Three electrons in a row of four wells, in one dimension

Three electrons (ħ = m = 1) move in the continuum on the whole line, in the potential v(x) = −5/cosh²((x + 4.5)/0.75) − 4/cosh²((x + 1.5)/0.75) − 4/cosh²((x − 1.5)/0.75) − 4/cosh²((x − 4.5)/0.75). They have the softened Coulomb repulsion w(r) = 1/√(r² + 1). E is the lowest doublet, and E′ the lowest quartet.

Bounds, including those on v, orbital energies and Onsager's cost, are rounded outwards (lower ones down, upper ones up). Gaps and the percentage recovered come from the printed numbers.

Cutting the line at ±8 with Neumann conditions can only lower E, and v ≥ −0.002 outside. With one, two or three electrons out there, their repulsion dropped and the rest bounded as below, the energy is at least −5.726 − 0.002 = −5.728, −3.302 − 2 × 0.002 = −3.306 or −3 × 0.002 = −0.006. So a lower bound for |x| < 8 holds on the whole line, up to −5.728.

Inside the cuts, orbitals 1 to 4 have energies of at least −3.302, −2.566, −2.529, −2.494. Dropping w gives E ≥ −2 × 3.302 − 2.566 = −9.170.

Onsager: w is positive definite, so the three electrons with countercharges 1.6, 0.3, 0.4 and 0.6 at −4.5, −1.5, 1.5 and 4.5 have energy ≥ 0, self-terms included. In place of their repulsion, v gains 1.6w(|x + 4.5|) + 0.3w(|x + 1.5|) + 0.4w(|x − 1.5|) + 0.6w(|x − 4.5|), at a cost of ½(3 + 1.6² + 0.3² + 0.4² + 0.6²)w(0) + 0.84w(3) + 0.82w(6) + 0.96w(9) ≤ 3.592. The new levels inside the cuts give E ≥ −2 × 1.640 − 1.596 − 3.592 = −8.468, recovering 62% of w's effect (about 1.14).

A preliminary trial state gives E ≤ −8.02. Bazley's inequality w ≥ P[P(w + c)⁻¹P]⁻¹P − c holds for any projection P and shift c > 0. If P keeps the orbital products with energy under the cutoff −8.02 + 3c, all others stay at or above −8.02, and a finite matrix gives the bound. Projected singly, the pairs in the orbitals (1,1,2), even or odd under exchange, would trade means for harmonic means:
pair | number | ⟨w⟩ | 1/⟨1/(w + 0.2)⟩ − 0.2
(1,1) even | 1 | 0.883 | 0.866
(1,2) odd | 1.5 | 0.213 − 0.0003 ≈ 0.213 | 0.195
(1,2) even | 0.5 | 0.213 + 0.0003 ≈ 0.213 | 0.195
First order is about −9.170 + 0.883 + 1.5 × 0.213 + 0.5 × 0.213 ≈ −7.861. The cutoff −7.42 keeps 21 doublets and gives −8.041. The best trial state's main configurations in the first eight orbitals have these uncertified weights.
orbitals | energy | in that matrix's lowest state | in the best trial state
(1,1,3) | −2 × 3.302 − 2.529 = −9.133 | 0.4776 | 0.4768
(1,1,2) | −2 × 3.302 − 2.566 = −9.170 | 0.3019 | 0.3001
(1,1,4) | −2 × 3.302 − 2.494 = −9.098 | 0.2169 | 0.2176
(1,2,3) | −3.302 − 2.566 − 2.529 = −8.397 | 0.0017 | 0.0022
(1,3,4) | −3.302 − 2.529 − 2.494 = −8.325 | 0.0010 | 0.0012
(1,3,3) | −3.302 − 2 × 2.529 = −8.360 | 0.0004 | 0.0005
(1,2,4) | −3.302 − 2.566 − 2.494 = −8.362 | 0.0003 | 0.0004
all others | – | 0.0002 | 0.0012

Rayleigh–Ritz with walls at ±8 gives upper bounds, and gaps are relative to w's effect, 1.14.
c | cutoff | Neumann states | lower | upper | gap
0.2 | −7.42 | 21 | −8.041 | −8.024 | 1.5%
0.7 | −5.92 | 52 | −8.0343 | −8.0248 | 0.83%
1.5 | −3.52 | 228 | −8.0291 | −8.0270 | 0.18%
3 | 0.98 | 1045 | −8.02775 | −8.02752 | 0.020%
At the fixed cutoff −3.52, c = 0.075 gives −8.0333, c = 0.75 gives −8.0301, c = 1.5 gives −8.0291 and c = 1.65 gives only the omitted states' −3.52 − 3 × 1.65 = −8.47. Altogether −8.02775 ≤ E ≤ −8.02752.

The same method encloses the other state.
state | bound without w (inside the cuts) | main orbitals and weight | lower | upper | minus E
lowest quartet | −8.397 | (1,2,3), 65% | −7.777360 | −7.777342 | [0.250160, 0.250408]

Other repulsions give:
w | E | E′ − E
0.1/√(r² + 1) | [−9.04318, −9.04314] | [0.71470, 0.71476]
0.25/√(r² + 1) | [−8.86687, −8.86676] | [0.63315, 0.63327]
0.5/√(r² + 1) | [−8.58296, −8.58262] | [0.50245, 0.50281]
1.5/√(r² + 1) | [−7.49867, −7.49805] | [0.02153, 0.02218]